Anticommutation bounds for the Kitaev–Ising model on a 6-site fragment of the triangular lattice

With Pauli matrices X, Y, Z on 6 sites, H is the sum of
ZᵢZⱼ + 2XᵢXⱼ on i–j = 2–3, 4–5
ZᵢZⱼ + 2YᵢYⱼ on i–j = 3–4, 5–6
3ZᵢZⱼ on i–j = 1–2, 3–5, 4–6
Bound its lowest eigenvalue E₀.

Bounds, including those on the stars' eigenvalues, are rounded outwards (lower ones down, upper ones up). Percentages come from the printed bounds.

The 11 terms alone give E₀ ≥ −4×1 − 4×2 − 3×3 = −21. If strings P anticommute in pairs, (Σ cP)² = Σ c². Split H into such groups, and add up their minima:
  2X₂X₃ + 2Y₃Y₄ + 3Z₃Z₅ ≥ −√17
  2X₄X₅ + 2Y₅Y₆ + 3Z₄Z₆ ≥ −√17
  the 5 terms left, one by one, ≥ −7
So E₀ ≥ −4×1 − 2×√17 − 3 ≥ −15.247.

Halving some terms between two groups does better:
  Z₂Z₃ ≥ −1
  X₂X₃ + Y₃Y₄ + 3Z₃Z₅ ≥ −√11
  X₂X₃ + 3Z₁Z₂ ≥ −√10
  Z₄Z₅ + Y₃Y₄ ≥ −√2
  2X₄X₅ + 2Y₅Y₆ + 3Z₄Z₆ ≥ −√17
  Z₃Z₄ ≥ −1
  Z₅Z₆ ≥ −1
So E₀ ≥ −3×1 − √11 − √10 − √2 − √17 ≥ −15.017.

Or split H into stars, each with half of each of one site's bonds. Their lowest eigenvalues are at least −1.5 for {1}, −2.303 for {2,6} and −2.95 for {3,4,5}, so E₀ ≥ −14.956.

From above, take a stabilizer state with Z₂Z₃ = Z₃Z₄ = Z₅Z₆ = Z₁Z₂ = Z₃Z₅ = −1. Then Z₄Z₆ = Z₃Z₄·Z₅Z₆·Z₃Z₅ = −1 and Z₄Z₅ = Z₃Z₄·Z₃Z₅ = +1 (frustrated). The other 4 terms average 0, as each anticommutes with one of these (X₂X₃ with Z₃Z₄, X₄X₅ with Z₃Z₄, Y₃Y₄ with Z₂Z₃, Y₅Y₆ with Z₃Z₅). So E₀ ≤ −3×3 − 3×1 + 1 = −11.

Diagonalization certifies −12.39414 ≤ E₀ ≤ −12.39413. Relative to that upper bound, the groups are 21% off, the stars 21% and the stabilizer state 11%. A moment bound minimizes ⟨H⟩ requiring only ⟨O†O⟩ ≥ 0, for O in the span of 1 and:
  the 18 single Paulis (35 moments after symmetry): E₀ ≥ −19.001, 53% off
  the 11 terms, knowing only which anticommute (Lovász): E₀ ≥ −14.609, 18% off
  the terms, with their true products (41 moments): E₀ ≥ −12.899, 4.1% off
  + all strings on a site or bond (154 moments): E₀ ≥ −12.550, 1.3% off
  + products of touching terms (183 moments): E₀ ≥ −12.39414, <0.001% off
  + products of any two terms (212 moments, 0.1 s): E₀ ≥ −12.39414, <0.001% off

Uncertified means of each type of term:
term | Lovász | last relaxation | a ground state
ZZ on 2–3, 4–5 | −0.903 | 0.011 | 0.011
XX | −0.323 | −0.255 | −0.255
ZZ on 3–4, 5–6 | −0.946 | −0.948 | −0.948
YY | −0.429 | −0.466 | −0.466
ZZ on 1–2, 3–5, 4–6 | −0.878 | −0.849 | −0.849